A donor in an anisotropic sheet and a parabolic channel

The masses along x and y are 1 and 2. In effective atomic units H = ½p_x² + 0.25p_y² + (1/64)y² − 1/r. Enclose E, the lowest level with odd parity under x → −x and even parity under y → −y, in the 2D continuum.

Bounds are rounded outwards (lower ones down, upper ones up). Gaps and percentages come from the printed numbers.

Without the attraction the spectrum starts at E₀ = 0.0625, the zero-point energy of the well.

Lowering every inverse mass to 0.5 and dropping the harmonic term leaves a Coulomb level with n = 3/2, so E ≥ −1/(2·0.5·1.5²) ≥ −0.4445. The kinetic energy contains 0.25(p_x² + p_y²) and 0.25p_x². Each can take part of the charge, as a Coulomb problem in 2 and 1 dimensions with n ≥ 3/2 and 1. Shares in the ratio 1.125 : 0.5 give E ≥ −1/3.25 ≥ −0.3077. From above, the trial function r e^(−λr) with n, abs(m) = 3/2, 1 has ⟨H⟩ = 0.4375λ² − (2/3)λ + (5/256)/λ², and λ = 0.84 gives E ≤ −0.2236.

To prove E ≥ ε, show that H − ε has no negative eigenvalue. For a share t of the kinetic energy, write H − ε = [t(p² + λ²)/2 − 1/r] + W. The bracket is diagonal in the Sturmians, which are Coulomb functions with the common exponent λ and ⟨1/r⟩ = 1. Its entries are tλn − 1, with n = radial nodes + |m| + ½, so only the first few are negative. W is a sum of squares ‖Xψ‖². Projecting each Xψ on a few Sturmians can only lower it, and leaves a finite matrix (Bazley–Fox).

Take t = 0.5, λ = 1 and ε = −0.2501, so that W = 0.25p_x² + 0.015625y² + 0.0001. Drop the last term, which is positive. Let c₁ to c₈ be ψ's coefficients on (n, abs(m)) = (3/2, 1), (5/2, 1), (7/2, 1), (7/2, 3), (9/2, 1), (9/2, 3), (11/2, 1), (11/2, 3). The bracket is nonnegative on all others, and on these it gives
  −0.25c₁² + 0.25c₂² + 0.75c₃² + 0.75c₄² + 1.25c₅² + 1.25c₆² + 1.75c₇² + 1.75c₈².
Projected on n ≤ 7/2, the term in p_x² adds
  0.2750(c₁ + (10√3/33)c₂ − (7√6/132)c₃ − (7√10/44)c₄ − (√10/44)c₅ − (√70/44)c₆)²
  + 0.3409(c₂ + (3√2/8)c₃ + (√30/120)c₄ − (√30/40)c₅ − (√210/40)c₆)²
  + 0.3516(c₃ + (√15/45)c₄ + (√15/5)c₅ + (√105/45)c₆)²
  + 0.1458(c₄ + (√7/7)c₆)²
  + 0.1250(c₅)²
  + 0.1250(c₆)².
The term in y² adds
  0.02930(c₁ − √3 c₂ + (√6/2)c₃ − (7√10/10)c₄ − (√10/10)c₅ + (√70/10)c₆)²
  + 0.05859(c₂ − (3√2/2)c₃ + (7√30/30)c₄ + (3√30/10)c₅ − (√210/6)c₆ − (√5/5)c₇ + (√210/15)c₈)².
The sum has the diagonal 0.0543, 0.813, 1.51, 1.21, 1.75, 1.83, 1.76, 1.80. Eliminating c₈ down to c₁ gives the pivots 1.80, 1.76, 1.82, 1.74, 1.18, 1.41, 0.741, 0.0028. With no negative pivots, E ≥ −0.2501.

Now every square is projected on n ≤ N + 1 and abs(m) ≤ max abs(m) + 1. The upper bound is Rayleigh–Ritz's on n ≤ N, with its own λ, and both are checked in interval arithmetic.
N | max abs(m) | functions | λ | t | lower | upper | gap/binding | seconds, given λ
3/2 | 1 | 1 | 1 | 0.49 | −0.2501 | −0.223 | 0.089 | 0.02
5/2 | 2 | 2 | 1 | 0.49 | −0.2487 | −0.224 | 0.081 | 0.03
7/2 | 3 | 4 | 1.3 | 0.31 | −0.24339 | −0.2411 | 0.0075 | 0.04
11/2 | 5 | 9 | 1.5 | 0.24 | −0.24265 | −0.24233 | 0.0010 | 0.03
15/2 | 7 | 16 | 1.5 | 0.24 | −0.242537 | −0.242473 | 2.1e-4 | 0.03
21/2 | 10 | 30 | 2 | 0.14 | −0.2425028 | −0.2424931 | 3.2e-5 | 0.03
29/2 | 14 | 56 | 2.5 | 0.093 | −0.2424969 | −0.24249528 | 5.3e-6 | 0.03
41/2 | 18 | 108 | 3 | 0.065 | −0.24249565 | −0.24249547 | 5.9e-7 | 0.1
The binding energy obeys 0.30499547 ≤ E₀ − E ≤ 0.30499565, and relative gaps use its lower end. The earlier lower bounds fall short of the best upper one by 66% (heaviest mass), 21% (split charge) and 2.5% (the worked projection).

At N = 21/2 and ε = −0.2425028, W = 0.43p_x² + 0.18|p_y − 0.25iy|² + 0.004375y² + 0.0075028. Without the term in p_x², the bound is −1.11; without |p_y − 0.25iy|², the bound is −0.280; without y², the bound is −0.2471.

Keeping only the lowest angular momenta, at N = 21/2 and the same λ, with t searched afresh:
max abs(m) | its weight in ψ at N = 41/2 (uncertified) | lower | upper
1 | 0.9598 | −0.2487 | −0.224
3 | 0.0382 | −0.24284 | −0.2413
5 | 0.0018 | −0.242523 | −0.242405
7 | 1.1e-4 | −0.2425039 | −0.2424863

The best Ritz function's moments (uncertified), with the first trial's in brackets, are ⟨1/r⟩ ≈ 0.547 (0.560), ⟨x²⟩ ≈ 6.33 (5.31), ⟨y²⟩ ≈ 0.999 (1.77), ⟨p_x²⟩ ≈ 0.439 (0.529) and ⟨p_y²⟩ ≈ 0.278 (0.176).

Other levels, bounded the same way:
sector | level | lower | upper | level − E ≥ | ≤
even in x, even in y | 1 | −2.7955 | −2.7940 | −2.5531 | −2.5515

Varying the coefficient of y²:
coefficient of y² | E₀ | binding at least | at most
0.0025 | 0.025 | 0.28215 | 0.28217
0.01 | 0.05 | 0.29835 | 0.29836
1/64 | 0.0625 | 0.30499 | 0.30500
0.04 | 0.1 | 0.32103 | 0.32106